The best shape of cluster for the depleted Kondo model on the simple cubic lattice at n = 1

Spin-½ electrons move on an infinite three-dimensional lattice with sites A and B in each cell. Each site i of kind A also has a localized spin ½, labelled i′. Each cell's bonds, with the far end's cell offset in brackets, are A–B, B–A(1,0,0), B–A(0,1,0), B–A(0,0,1), B–A(0,1,1), A–B(1,−1,−1). Each site has six bonds.

  H = −Σ_bonds t T_ij + Σ_sites J_K S_i·S_i′,

with T_ij = Σ_σ (c†_iσ c_jσ + h.c.) and S_i the spin at i. Here t = 1; J_K = 0.5 on A; J_K = 0 on B. There is n = 1 electron per site, and e is the ground-state energy per site.

Which of these clusters of five sites gives the highest lower bound on e? Sites are named by position, so B100 is site B of cell (1,0,0).
  (a) A011 B011 B101 B110 A111
  (b) A011 B011 A012 A021 B100
  (c) A011 B011 A012 B100 B101
  (d) A011 B011 A012 B100 A101
  (e) A000 B000 A001 A010 A011
  (f) B000 B001 B010 A011 B011
  (g) A011 B011 A012 B100 A111
  (h) A011 B011 B100 B101 A111

Bounds are rounded outwards (lower ones down, upper ones up). Gaps come from the printed numbers.

Averaging a ground state over the lattice's symmetries keeps its energy and gives equivalent terms equal means. So if a cluster operator h has the same total coefficient, for each type of term, as one cell of H, then 2e = ⟨h⟩, which is at least the lowest level λ of h over all sectors of particle number and Sᶻ. Particle–hole symmetry makes a chemical potential unnecessary. A cluster's means refer to the lowest state of h, or to a mixture if there are several. A cell has six bonds, so with the sites numbered as listed, equal weights are:
cluster | bonds | shape | weight of a bond | of a site (A, B)
(a) | 12 25 35 45 | tree | 3/2 | 1/2, 1/3
(b) | 12 15 23 24 | tree | 3/2 | 1/3, 1/2
(c) | 12 14 23 35 | path | 3/2 | 1/2, 1/3
(d) | 12 14 23 45 | path | 3/2 | 1/3, 1/2
(e) | 12 23 24 25 | star | 3/2 | 1/4, 1
(f) | 14 24 34 45 | star | 3/2 | 1, 1/4
(g) | 12 14 23 25 45 | 4-ring, one dangling site | 6/5 | 1/3, 1/2
(h) | 12 13 25 35 45 | 4-ring, one dangling site | 6/5 | 1/2, 1/3

Upper bounds come from trial states. Uncorrelated sites, filled at random so as to minimize just the on-site terms, have energy −0.1875. A Fermi sea among frozen local spins (a net spin of 0.25 per site) gives e ≤ −2.0039. Separate rods holding 1/2 of the bonds, in matrix-product states of bond dimension 50, give e ≤ −1.4250. A gap is the distance from a lower bound to −2.0039, relative to the energy −0.1875 + 2.0039 = 1.8164 gained over the uncorrelated sites.

N lists the particle numbers in one optimal mixture, with uncertified probabilities.
cluster | equal weights | optimized weights | gap | N | seconds
(a) | −3.9216 | −3.4659 | 80% | 2 (0.018), 3 (0.079), 4 (0.210), 5 (0.389), 6 (0.210), 7 (0.076), 8 (0.018) | 0.4
(b) | −3.9636 | −3.5364 | 84% | 5 | 0.5
(c) | −4.0997 | −4.0019 | 110% | 4 (0.25), 5 (0.50), 6 (0.25) | 0.2
(d) | −4.1350 | −4.0208 | 111% | 5 | 0.3
(e) | −3.1139 | −3.1139 | 61% | 5 | 0.3
(f) | −3.0021 | −3.0021 | 55% | 2 (0.037), 3 (0.186), 4 (0.185), 5 (0.185), 6 (0.185), 7 (0.185), 8 (0.037) | <0.1
(g) | −3.4015 | −3.0648 | 58% | 3 (0.011), 4 (0.027), 5 (0.926), 6 (0.026), 7 (0.010) | 0.6
(h) | −3.3599 | −3.0417 | 57% | 4 (0.25), 5 (0.50), 6 (0.25) | 0.3

Cluster (f) is best either way. More bonds do not settle it: (g) has 5, against 4 in (f). Reweighting helps (a) most, by 0.4557.

The weights of (d) round to
  h = −4.13(T_12 + T_14)/2 − 1.87(T_23 + T_45)/2 + 0.44 S_1·S_1′ + 0.06(S_3·S_3′ + S_5·S_5′)/2.
With 0, 1, 2, … electrons the lowest levels are about 0.00, −3.22, −6.14, −7.08, −8.007, −8.042, −8.007, −7.08, −6.14, −3.22, 0.00. The proved minimum gives e ≥ −8.0416/2 = −4.0208.

The weights of (h) round to
  h = −2.89(T_12 + T_13)/2 − 3.01(T_25 + T_35)/2 − 0.1 T_45 + 0.23 S_1·S_1′ + 0.27 S_5·S_5′.
The levels are about 0.00, −3.02, −5.91, −6.063, −6.083, −6.083, −6.083, −6.063, −5.91, −3.02, 0.00. The proved minimum gives e ≥ −6.0833/2 ≥ −3.0417.

For (f) the weights round to
  h = −6(T_14 + T_24 + T_34 + T_45)/4 + 0.5 S_4·S_4′.
The levels are about 0.00, −3.19, −6.004, −6.004, −6.004, −6.004, −6.004, −6.004, −6.004, −3.19, 0.00. The proved minimum gives e ≥ −6.0041/2 ≥ −3.0021.

The gap 0.9982 of (f) splits among the terms of H by the difference of their uncertified means:
term | coefficient per site | mean in the bound | in the best trial state | part of the gap
T_ij | −3 | 0.999 | 0.666 | 0.999
S_i·S_i′ on A | 0.25 | −0.017 | −0.021 | −0.001

Two shapes can share H, each adding its own λ. Pairing (f) with (a), (b), (c), (d), (e), (g) or (h) gains nothing at this precision.

Result: −3.0021 ≤ e ≤ −2.0039, a gap of 55%. The lower bound comes from cluster (f), as worked above.

With J_K tripled, the optimized bounds become (a) −3.4812, (b) −3.6841, (c) −4.0183, (d) −4.0714, (e) −3.3470, (f) −3.0201, (g) −3.2071 and (h) −3.1374, so the lead is unchanged.